The muonic molecule ddμ with rounded masses: a lower bound from the local energy, built term by term

Particles 1, 2 and 3 move with masses 18, 18 and 1 and charges 1, 1 and −1, and their centre of mass is at rest. The distances of 1 and 2 from 3 are a and b, and from each other u. Throughout, ∇² stands for Σ∇ᵢ²/mᵢ and ∇f·∇g for Σ∇ᵢf·∇ᵢg/mᵢ, summed over the moving particles. E is the ground-state energy. In units with ħ = 1, in which the Coulomb energy of unit charges at unit distance is 1,
  H = −∇²/2 + V, with V = −1/a − 1/b + 1/u.
A large variational calculation gives E ≈ −0.531702 (computed), and the continuum starts at −9/19. The task is to prove a lower bound without a basis set.

Use Hylleraas's coordinates s = a + b, t = a − b and u. Let p = ab, and let c = (a² + b² − u²)/(2ab) be the cosine of the angle at 3. So V = 1/u − s/p, and the configurations are |t| ≤ u ≤ s. The lowest state is unique and has no nodes, so it is a function of s, t and u that is even in t. With Δ = ∇²,
  |∇s|² = 19/9 + 2c, |∇t|² = 19/9 − 2c, |∇u|² = 1/9, ∇s·∇t = 0, ∇s·∇u = s(1 − c)/(18u), ∇t·∇u = t(1 + c)/(18u), Δs = 19s/(9p), Δt = −19t/(9p), Δu = 2/(9u).

The local energy of φ = exp(−S) is
  W = Hφ/φ = V + ΔS/2 − |∇S|²/2.
For any state ψ of this form, integration by parts gives ⟨ψ|H − W|ψ⟩ = ∫|∇ψ − ψ∇φ/φ|²/2 ≥ 0, so E ≥ inf W (Barta's inequality). Here S must be finite inside the region. It may have cusps, but no kink across a surface, which would add a delta function to W. W is concave in the coefficients of S, so optimizing them is a convex problem with one constraint for each configuration, and only a few constraints are active. Adding a multiple of f to S changes W at the rate Δf/2 − ∇S·∇f. It can raise the best bound by at most its coefficient times the sum of these rates, weighted by the active constraints' Lagrange multipliers. Limits are for ε → 0⁺. Where W diverges, the constraint is that its leading coefficient is not negative, and the rates are those of that coefficient. The rates use the printed coefficients. Multipliers and optimized values are only computed. The multipliers add up to 1, apart from those where W diverges, and negligible ones are left out. “Proved” means that W ≥ the bound, with its denominators cleared, was verified rigorously for all configurations by Bernstein subdivision. Proved bounds are rounded down, and the gaps and their percentages come from the bounds and E as printed.

Start with S = αs + βu, for which
  W = (β + 9)/(9u) − 19α²/18 − β²/18 − αβs(1 − c)/(18u) + (19α − 18)s/(18p) − α²c.
With β = 0 and α = 0.95, E ≥ −1.86 is proved, which leaves a gap of 1.3 to the computed E.
At the optimum, the active constraints are:
  (1) s = 2/ε, t = 1/ε, u = 1/ε (both far away, in line on the same side of 3): W → −37α²/18 − β²/18, multiplier 1
  (2) s = 2 + ε, t = 2, u = 2 (particle 2 at 3, in line on the same side of 3): εW → 19α/9 − 2, multiplier 1.8

Each new term comes from a scan of simple ones, with constants sized from the variational wave function. Every candidate in turn is added, with all the coefficients roughly optimized, and one is picked by how much of the gap it closes, with a penalty for a long Δf. The other candidates shown are sampled afterwards, favouring those that gain, but leaving out any that beat it or nearly tie. Pairs of the candidates shown are tried too, though some may be skipped. A pair is kept only if it looks clearly better than those tried that include the term picked and have no tiny coefficient. The search also tries dropping a term that it added earlier, or changing any constant in it. These tries are reported only when they are adopted.

Round 1. About 100 candidates are tried for a term γf, including these:
  f = t²u/s², Δf = 2t²(1 + 2c)/(9s²u) + 2u(19 − 18c)/(9s²) + 2t²u(19 + 18c)/(3s⁴) − 76t²u/(9s²p).
  f = a²/(5 + a) + b²/(5 + b), Δf = 19/(3(5 + a)) − 19a/(3(5 + a)²) + 19a²/(9(5 + a)³) + 19/(3(5 + b)) − 19b/(3(5 + b)²) + 19b²/(9(5 + b)³).
  f = ln(10 + t²), Δf = 2(19 − 18c)/(9(10 + t²)) − 38t²/(9p(10 + t²)) + 4t²(18c − 19)/(9(10 + t²)²).
  f = su, Δf = s(3 − c)/(9u) + 19su/(9p). It makes ε²W → −γ²/18 at s = 1/ε + 2, t = 0, u = 2, so γ = 0.
  f = st²/(s² + t²), Δf = 2s(s⁶ − 117s⁴t² + 36s⁴u² − 77s²t⁴ − 144s²t²u² + 41t⁶ + 108t⁴u²)/(9(s² + t²)³(s² − t²)).
With all the coefficients optimized again:
  f | rates at (1), (2) | weighted sum | best γ | bound
  t²u/s² | 0.98, −8.4 | −14 | −0.058 | −1.56
  a²/(5 + a) + b²/(5 + b) | −3.9, 0 | −3.9 | −1.4 | −0.96
  ln(10 + t²) | 0, −0.60 | −1.1 | no gain (meaning under about 1% of what is left to gain)
  st²/(s² + t²) | 0.47, −1.1 | −1.5 | −0.17 | −1.61
Keep a²/(5 + a) + b²/(5 + b), so that S = αs + βu + γ(a²/(5 + a) + b²/(5 + b)).
With γ = −1.4, β = 0.7 and α = 1.2, E ≥ −0.97 is proved, which leaves a gap of 0.44.
At the optimum, the active constraints are:
  (1) s = 2.77, t = 1.83, u = 1.83 (in line on the same side of 3): multiplier 0.88
  (2) s = 531.2, t = 530, u = 531.2 (in line on opposite sides of 3): multiplier 0.12

Round 2. About 90 candidates are tried for a term δf, including these:
  f = su. It makes ε²W → −δ²/18 at s = 1/ε + 2, t = 0, u = 2, so δ = 0.
  f = 1/(20 + s + u), Δf = −2/(9u(20 + s + u)²) − 19s/(9p(20 + s + u)²) + 4(10 + 9c)/(9(20 + s + u)³) + 2s(1 − c)/(9u(20 + s + u)³).
  f = t²u/(5 + s)³, Δf = 2t²(2 + c)/(9u(5 + s)³) + 2u(19 − 18c)/(9(5 + s)³) − 38t²u/(9p(5 + s)³) + st²(c − 1)/(3u(5 + s)⁴) − 19st²u/(3p(5 + s)⁴) + 4t²u(19 + 18c)/(3(5 + s)⁵).
  f = t²/u, Δf = −2t²(1 + c)/(9u³) + 38/(9u) − 38t²/(9up) − 4c/u.
  f = ln(5 + s²), Δf = 2(19 + 18c)/(9(5 + s²)) + 38s²/(9p(5 + s²)) − 4s²(19 + 18c)/(9(5 + s²)²).
With all the coefficients optimized again:
  f | rates at (1), (2) | weighted sum | best δ | bound
  1/(20 + s + u) | 0.00064, −0.0000013 | 0.00056 | 360 | −0.82
  t²u/(5 + s)³ | −0.018, −0.0071 | −0.017 | −8.1 | −0.85
  t²/u | −3.7, 1.2 | −3.1 | −0.14 | −0.67
  ln(5 + s²) | −0.17, 0.0062 | −0.15 | −0.71 | −0.91
Keep t²/u, so that S = αs + βu + γ(a²/(5 + a) + b²/(5 + b)) + δt²/u.
With δ = −0.14, γ = −0.5, β = 0.2 and α = 0.85, E ≥ −0.67 is proved, which leaves a gap of 0.14.
At the optimum, the active constraints are:
  (1) s = 3.48, t = 1.8, u = 2.4 (64° apart as seen from 3): multiplier 1
  (2) s = ε, t = 0, u = ε (both at 3, in line on opposite sides of 3): εW → 38α/9 + β/9 + 37δ/9 − 3, multiplier 0.065

Round 3. About 90 candidates are tried for a term ηf, including these:
  f = t²/(10 + u)², Δf = 2(19 − 18c)/(9(10 + u)²) − 38t²/(9p(10 + u)²) − 4t²(2 + c)/(9u(10 + u)³) + 2t²/(3(10 + u)⁴).
  f = ln(5 + s²).
  f = u²/(10 + u), Δf = 2/(3(10 + u)) − 2u/(3(10 + u)²) + 2u²/(9(10 + u)³).
  f = u²/(1 + s), Δf = 2/(3(1 + s)) + 2s(c − 1)/(9(1 + s)²) − 19su²/(9p(1 + s)²) + 2u²(19 + 18c)/(9(1 + s)³).
With all the coefficients optimized again:
  f | rates at (1), (2) | weighted sum | best η | bound
  t²/(10 + u)² | −0.0042, 0 | −0.0042 | −1.7 | −0.661
  ln(5 + s²) | −0.18, 0 | −0.18 | −0.042 | −0.661
  u²/(10 + u) | 0.0069, 0 | 0.0069 | 1.5 | −0.662
  u²/(1 + s) | 0.28, 0 | 0.28 | 0.19 | −0.622
Keep u²/(1 + s), so that S = αs + βu + γ(a²/(5 + a) + b²/(5 + b)) + δt²/u + ηu²/(1 + s).
With η = 0.18, δ = −0.15, γ = −0.4, β = −0.1 and α = 0.862, E ≥ −0.625 is proved, which leaves a gap of 0.093.
At the optimum, the active constraints are:
  (1) s = 4.08, t = 2.02, u = 2.57 (53° apart as seen from 3): multiplier 0.83
  (2) s = 1/ε + 0.84, t = 1/ε, u = 1/ε + 0.84 (particle 1 far away, in line on opposite sides of 3): multiplier 0.1
  (3) s = 0.7, t = 0, u = 0.7 (in line on opposite sides of 3): multiplier 0.07
Constraint (2) lies on s = 1/ε + ℓ, t = 1/ε, u = 1/ε + ℓ for some ℓ, where
  W → (19α − 38δ − 19η − 18)/(9ℓ) + 19γ/(6(5 + 0.5ℓ)) − 19γℓ/(12(5 + 0.5ℓ)²) + 19γℓ²/(72(5 + 0.5ℓ)³) − (α + β + γ/2 − δ + η + γℓ/(2(5 + 0.5ℓ)) − γℓ²/(8(5 + 0.5ℓ)²))²/18 − 37(γ/2 + 2δ − γℓ/(2(5 + 0.5ℓ)) + γℓ²/(8(5 + 0.5ℓ)²))²/18.

Round 4. About 90 candidates are tried for a term ζf, including these:
  f = t²/(10 + t²), Δf = 2(19 − 18c)/(9(10 + t²)) − 38t²/(9p(10 + t²)) + 10t²(18c − 19)/(9(10 + t²)²) + 38t⁴/(9p(10 + t²)²) + 8t⁴(19 − 18c)/(9(10 + t²)³).
  f = ln(20 + s²), Δf = 2(19 + 18c)/(9(20 + s²)) + 38s²/(9p(20 + s²)) − 4s²(19 + 18c)/(9(20 + s²)²).
  f = u/(10 + s)², Δf = 2/(9u(10 + s)²) + 2s(c − 1)/(9u(10 + s)³) − 38su/(9p(10 + s)³) + 2u(19 + 18c)/(3(10 + s)⁴).
  f = t²/(3 + t²), Δf = 2(19 − 18c)/(9(3 + t²)) − 38t²/(9p(3 + t²)) + 10t²(18c − 19)/(9(3 + t²)²) + 38t⁴/(9p(3 + t²)²) + 8t⁴(19 − 18c)/(9(3 + t²)³).
  f = st²/(20 + s² + t²).
One more from the sample is left out, because its weighted sum of rates is unreliable.
With all the coefficients optimized again:
  f | rates at (1), (2), (3) | weighted sum | best ζ | bound
  t²/(10 + t²) | −0.093, 0, 0.41 | −0.048 | −0.052 | −0.620
  ln(20 + s²) | −0.15, 0, 0.41 | −0.096 | −0.14 | −0.610
  u/(10 + s)² | 0.0021, 0, −0.0064 | 0.0013 | 33 | −0.605
  t²/(3 + t²) | −0.17, 0, 1.4 | −0.043 | no gain
  st²/(20 + s² + t²) | −0.16, −0.29, 0.14 | −0.15 | −0.32 | −0.591
Keep st²/(20 + s² + t²), so that S = αs + βu + γ(a²/(5 + a) + b²/(5 + b)) + δt²/u + ηu²/(1 + s) + ζst²/(20 + s² + t²).
With ζ = −0.3, η = 0.17, δ = −0.09, γ = −0.31, β = 0.03 and α = 0.813, E ≥ −0.592 is proved, which leaves a gap of 0.060.
At the optimum, the active constraints are:
  (1) s = 2.85, t = 0.97, u = 1.92 (76° apart as seen from 3): multiplier 0.71
  (2) s = 9.5, t = 5.1, u = 5.1 (in line on the same side of 3): multiplier 0.2
  (3) s = 1/ε + 0.84, t = 1/ε, u = 1/ε + 0.84 (particle 1 far away, in line on opposite sides of 3): multiplier 0.06
  (4) s = 1.8, t = 1.5, u = 1.8 (in line on opposite sides of 3): multiplier 0.03

Round 5. About 60 candidates are tried for a term κf, including these:
  f = u²/s, Δf = 2(2 + c)/(9s) + 2u²(19 + 18c)/(9s³) − 19u²/(9sp).
  f = ln(30 + u²), Δf = 2/(3(30 + u²)) − 4u²/(9(30 + u²)²).
  f = t²u/s².
  f = u/(10 + s)².
With all the coefficients optimized again:
  f | rates at (1), (2), (3), (4) | weighted sum | best κ | bound
  u²/s | 0.42, 0.68, −2.6, −7.7 | 0.047 | no gain
  ln(30 + u²) | 0.0024, 0.0065, 0, −0.0021 | 0.0029 | 8.4 | −0.573
  t²u/s² | 0.47, 0.59, −6.2, −17 | −0.43 | −0.0074 | −0.589
  u/(10 + s)² | 0.00049, 0.0030, 0, −0.017 | 0.00044 | 10 | −0.588
Keep ln(30 + u²), so that S = αs + βu + γ(a²/(5 + a) + b²/(5 + b)) + δt²/u + ηu²/(1 + s) + ζst²/(20 + s² + t²) + κ ln(30 + u²).
With κ = 8, ζ = −0.36, η = 0.18, δ = −0.078, γ = −0.34, β = −0.97 and α = 0.826, E ≥ −0.574 is proved, which leaves a gap of 0.042.

So far, S = 0.826s − 0.97u − 0.34(a²/(5 + a) + b²/(5 + b)) − 0.078t²/u + 0.18u²/(1 + s) − 0.36st²/(20 + s² + t²) + 8 ln(30 + u²)
gives E ≥ −0.574. The gap is 3.2% of the first one, and 73% of the binding energy. Optimized, all the terms give −0.573, and leaving out one that was added earlier would give:
  without a²/(5 + a) + b²/(5 + b): −1.26
  without t²/u: −0.635
  without u²/(1 + s): −0.619
  without st²/(20 + s² + t²): −0.612

The search went further. Those steps are left out, as each gained little or was not proved, but they did lead to a better bound. The best one proved is E ≥ −0.572, which leaves a gap of 0.040, and comes from
  S = 0.83s − 1.1u − 0.356(a²/(5 + a) + b²/(5 + b)) − 0.068t²/u + 0.18u²/(1 + s) − 0.37st²/(20 + s² + t²) + 9 ln(30 + u²) − 0.01t²/(1 + s).